Cluster expansion of a lattice gas on the fcc lattice: how to share the energy among clusters

The infinite fcc lattice consists of the integer points (x, y, z) with x + y + z even, with metric R² = x² + y² + z². Each site has an occupation n = 0 or 1, and H = Σ V nᵢnⱼ + Σ W nᵢnⱼnₖ + Σ Y nᵢnⱼnₖnₗ − Σ μ nᵢ, counting each pair once, with couplings labelled by symmetry class. W₁ acts on every image of the equilateral triangle (0,0,0), (1,1,0), (1,0,1) (8 per site). W₂ acts on every image of the right triangle (0,0,0), (2,0,0), (1,1,0) (12 per site). W₃ acts on every image of the triangle (0,0,0), (1,1,0), (−1,0,1) (24 per site). Y acts on every image of the regular tetrahedron (0,0,0), (1,1,0), (1,0,1), (0,1,1) (2 per site).

class | R² | example | pairs per site
1 | 2 | (0,0,0) to (1,1,0) | 6
2 | 4 | (0,0,0) to (2,0,0) | 3
3 | 6 | (0,0,0) to (2,1,1) | 12

Bound the ground-state energy per site, E₀, for (V₁, V₂, V₃, W₁, W₂, W₃, Y, μ) = (3, −1, 2, 1, −1, 1, −2, 17), (−6, 1, 1, 1, 1, 1, 2, 69) and (20, 1, −2, −3, 3, 3, −8, 52).

With spatial averages θ = ⟨n⟩, P = ⟨nᵢnⱼ⟩, T = ⟨nᵢnⱼnₖ⟩ and U = ⟨nᵢnⱼnₖnₗ⟩, the energy per site is E = 6V₁P₁ + 3V₂P₂ + 12V₃P₃ + 8W₁T₁ + 12W₂T₂ + 24W₃T₃ + 2YU − μθ. If a cluster's energy ε averages to E over its symmetry images, then E₀ ≥ min ε. Equal shares divide each coefficient by the number of such terms in the cluster. Optimized shares, from a linear program, move weight between terms that are congruent under the lattice's symmetries. Consistent marginals also allow differences of congruent products that are not in H, which average to zero too. Every bound is checked exactly on all states. The clusters need not be nested, and a site's letter also stands for its value.

sites | cluster | terms in θ, P₁, P₂, P₃, T₁, T₂, T₃, U | states up to symmetry
6 | a (0,0,0), b (2,0,0), c (1,1,0), d (1,0,1), e (0,1,1), f (2,1,1) | 6, 11, 2, 2, 8, 4, 4, 2 | 21
7 | a (1,0,−1), b (1,−1,0), c (0,0,0), d (2,0,0), e (1,1,0), f (1,0,1), g (0,1,1) | 7, 15, 3, 3, 11, 12, 6, 1 | 40
10 | a (0,0,0), b (1,1,0), c (2,2,0), d (1,0,1), e (0,1,1), f (2,1,1), g (1,2,1), k (2,0,2), l (1,1,2), m (0,2,2) | 10, 24, 3, 12, 20, 12, 24, 4 | 90
13 | a (1,0,−1), b (0,1,−1), c (2,1,−1), d (1,2,−1), e (0,0,0), f (2,0,0), g (1,1,0), k (0,2,0), l (2,2,0), m (1,0,1), o (0,1,1), p (2,1,1), r (1,2,1) | 13, 36, 12, 24, 32, 36, 48, 8 | 288
14 | a (0,0,0), b (2,0,0), c (1,1,0), d (0,2,0), e (2,2,0), f (1,0,1), g (0,1,1), k (2,1,1), l (1,2,1), m (0,0,2), o (2,0,2), p (1,1,2), r (0,2,2), s (2,2,2) | 14, 36, 15, 24, 32, 36, 48, 8 | 554

The 7-site cluster can be checked by hand. The table below lists its states up to symmetry, with their sums of the terms in θ, P₁, P₂, P₃, T₁, T₂, T₃, U, and their energies.
For (3, −1, 2, 1, −1, 1, −2, 17), equal shares for (θ, P₁, P₂, P₃, T₁, T₂, T₃, U) are (−17/7, 6/5, −1, 8, 8/11, −1, 4, −4), which gives ε₁ ≥ −382/35. Better shares, whose longer fractions are not listed, reach −17/3.
For (−6, 1, 1, 1, 1, 1, 2, 69), equal shares are (−69/7, −12/5, 1, 4, 8/11, 1, 4, 4), which gives ε₂ ≥ −25843/385. Better shares, whose longer fractions are not listed, reach −95/2.
For (20, 1, −2, −3, 3, 3, −8, 52), equal shares are (−52/7, 8, 1, −8, −24/11, 3, 12, −16), which gives ε₃ ≥ −2456/77. Adding (27/14)g − (99/14)(c + e + f) + (45/7)(a + b + d) + (11/2)(cg + eg + fg) + (13/2)(ce + cf + ef) − (13/2)(ac + ae + bc + bf + de + df) + (ab + ad + bd) − (2/11)(ceg + cfg + efg) + (2/11)(ace + bcf + def), which averages to 0, gives ε₃′ ≥ −29/2.

abcdefg | sums of its terms | 385ε₁ | 385ε₂ | 77ε₃ | 22ε₃′
0000000 | 0, 0, 0, 0, 0, 0, 0, 0 | 0 | 0 | 0 | 0
0000001 | 1, 0, 0, 0, 0, 0, 0, 0 | −935 | −3795 | −572 | −121
0000010 | 1, 0, 0, 0, 0, 0, 0, 0 | −935 | −3795 | −572 | −319
0000011 | 2, 1, 0, 0, 0, 0, 0, 0 | −1408 | −8514 | −528 | −143
0000110 | 2, 1, 0, 0, 0, 0, 0, 0 | −1408 | −8514 | −528 | −319
0000111 | 3, 3, 0, 0, 1, 0, 0, 0 | −1139 | −13877 | −36 | 102
0001000 | 1, 0, 0, 0, 0, 0, 0, 0 | −935 | −3795 | −572 | −22
0001001 | 2, 0, 0, 1, 0, 0, 0, 0 | 1210 | −6050 | −1760 | −319
0001010 | 2, 1, 0, 0, 0, 0, 0, 0 | −1408 | −8514 | −528 | −308
0001011 | 3, 2, 0, 1, 0, 0, 1, 0 | 2739 | −10153 | −176 | −44
0001110 | 3, 3, 0, 0, 1, 0, 0, 0 | −1139 | −13877 | −36 | −319
0001111 | 4, 5, 0, 1, 2, 0, 2, 0 | 5290 | −14620 | 1688 | 454
0010110 | 3, 3, 0, 0, 1, 0, 0, 0 | −1139 | −13877 | −36 | −48
0010111 | 4, 6, 0, 0, 4, 0, 0, 1 | −1388 | −18064 | −496 | 214
0011000 | 2, 0, 1, 0, 0, 0, 0, 0 | −2255 | −7205 | −1067 | −319
0011001 | 3, 1, 1, 1, 0, 0, 0, 0 | 352 | −10384 | −1639 | −319
0011010 | 3, 2, 1, 0, 0, 1, 0, 0 | −2651 | −12463 | −176 | −220
0011011 | 4, 4, 1, 1, 1, 1, 1, 0 | 2238 | −14746 | 624 | 289
0011110 | 4, 5, 1, 0, 2, 2, 0, 0 | −2025 | −18085 | 995 | 106
0011111 | 5, 8, 1, 1, 5, 2, 2, 1 | 3886 | −17652 | 1767 | 720
0101000 | 2, 1, 0, 0, 0, 0, 0, 0 | −1408 | −8514 | −528 | 154
0101001 | 3, 1, 0, 2, 0, 0, 0, 0 | 3817 | −9229 | −2332 | −319
0101010 | 3, 3, 0, 0, 1, 0, 0, 0 | −1139 | −13877 | −36 | −147
0101011 | 4, 4, 0, 2, 1, 0, 2, 0 | 7628 | −12436 | 624 | 205
0101100 | 3, 2, 1, 0, 0, 1, 0, 0 | −2651 | −12463 | −176 | −44
0101101 | 4, 3, 1, 2, 0, 1, 1, 0 | 4576 | −12562 | −440 | 44
0101110 | 4, 5, 1, 0, 2, 2, 0, 0 | −2025 | −18085 | 995 | −4
0101111 | 5, 7, 1, 2, 3, 2, 3, 0 | 9024 | −15748 | 3027 | 857
0111100 | 4, 4, 2, 0, 0, 4, 0, 0 | −4202 | −16566 | 1254 | 209
0111101 | 5, 6, 2, 2, 1, 4, 2, 0 | 5307 | −15769 | 2362 | 806
0111110 | 5, 8, 2, 0, 4, 6, 0, 0 | −2939 | −22167 | 2936 | 542
0111111 | 6, 11, 2, 2, 7, 6, 4, 1 | 9132 | −17114 | 4940 | 1508
1101000 | 3, 3, 0, 0, 1, 0, 0, 0 | −1139 | −13877 | −36 | 480
1101001 | 4, 3, 0, 3, 1, 0, 0, 0 | 7166 | −13052 | −2456 | −169
1101010 | 4, 5, 1, 0, 2, 2, 0, 0 | −2025 | −18085 | 995 | 333
1101011 | 5, 6, 1, 3, 2, 2, 2, 0 | 9822 | −15104 | 1039 | 509
1101110 | 5, 8, 2, 0, 4, 6, 0, 0 | −2939 | −22167 | 2936 | 593
1101111 | 6, 10, 2, 3, 5, 6, 4, 0 | 12730 | −16750 | 5276 | 1542
1111110 | 6, 12, 3, 0, 8, 12, 0, 0 | −3601 | −25843 | 5619 | 1212
1111111 | 7, 15, 3, 3, 11, 12, 6, 1 | 14630 | −16170 | 8855 | 2530

For (3, −1, 2, 1, −1, 1, −2, 17), take particles only where z ≡ 0 mod 3 (3-site cell, space group I4/mmm). Its moments (θ, P₁, P₂, P₃, T₁, T₂, T₃, U) are (1/3, 1/9, 2/9, 0, 0, 1/9, 0, 0), so E₀ ≤ −17/3. The table gives a lowest state of each cluster under equal shares, and its lower bounds. Gaps, in brackets, are relative to the ordering energy (a uniformly random configuration’s energy minus this one’s), 7/2 + 17/3 = 55/6. Consistent marginals gain nothing over optimized shares on these clusters.

sites | lowest state | equal | optimized
6 | 000111 | −107/11 (44%) | −51/7 (18%)
7 | 0111100 | −382/35 (57%) | −17/3
10 | 0101111010 | −13 (80%) | −17/3
13 | 0000111110000 | −268/39 (13%) | −17/3
14 | 11011000011011 | −424/35 (70%) | −17/3

So E₀ = −17/3. On 6 sites equal shares pick 000111, which, averaged over the cluster's symmetries, gives ⟨ae⟩ = 0 but ⟨ac⟩ = 1/4, although these are congruent.

For (−6, 1, 1, 1, 1, 1, 2, 69), take vacancies only at (0,0,0), with periods (2,0,0), (0,2,0), (0,0,2) (4-site cell, L1₂ order). Its moments are (3/4, 1/2, 3/4, 1/2, 1/4, 1/2, 1/4, 0), so E₀ ≤ −95/2. Gaps, in brackets, are relative to the ordering energy, −34 + 95/2 = 27/2. Consistent marginals gain nothing over optimized shares on these clusters.

sites | lowest state | equal | optimized
6 | 011101 | −656/11 (90%) | −289/6 (4.9%)
7 | 1111110 | −25843/385 (145%) | −95/2
10 | 1010111111 | −499/10 (18%) | −95/2
13 | 1111110111111 | −659/13 (24%) | −95/2
14 | 11011111111011 | −5426/105 (31%) | −95/2

So E₀ = −95/2. On 6 sites equal shares pick 011101, which gives ⟨c⟩ = 1 but ⟨a⟩ = 1/2.

For (20, 1, −2, −3, 3, 3, −8, 52), take particles only where 2x + z ≡ 0 mod 4 (4-site cell, D0₂₂ order). Its moments are (1/4, 0, 1/6, 1/12, 0, 0, 0, 0), so E₀ ≤ −29/2. Gaps, in brackets, are relative to the ordering energy, 33/4 + 29/2 = 91/4. Consistent marginals gain nothing over optimized shares on these clusters.

sites | lowest state | equal | optimized
6 | 110011 | −1117/33 (85%) | −19 (20%)
7 | 1101001 | −2456/77 (76%) | −29/2
10 | 1010000101 | −104/5 (28%) | −29/2
13 | 0001110000001 | −39/2 (22%) | −125/8 (4.9%)
14 | 11011000011011 | −956/35 (56%) | −29/2

So E₀ = −29/2.

The linear programs for the two largest clusters took 0.1 s on 13 sites and 0.3 s on 14 sites.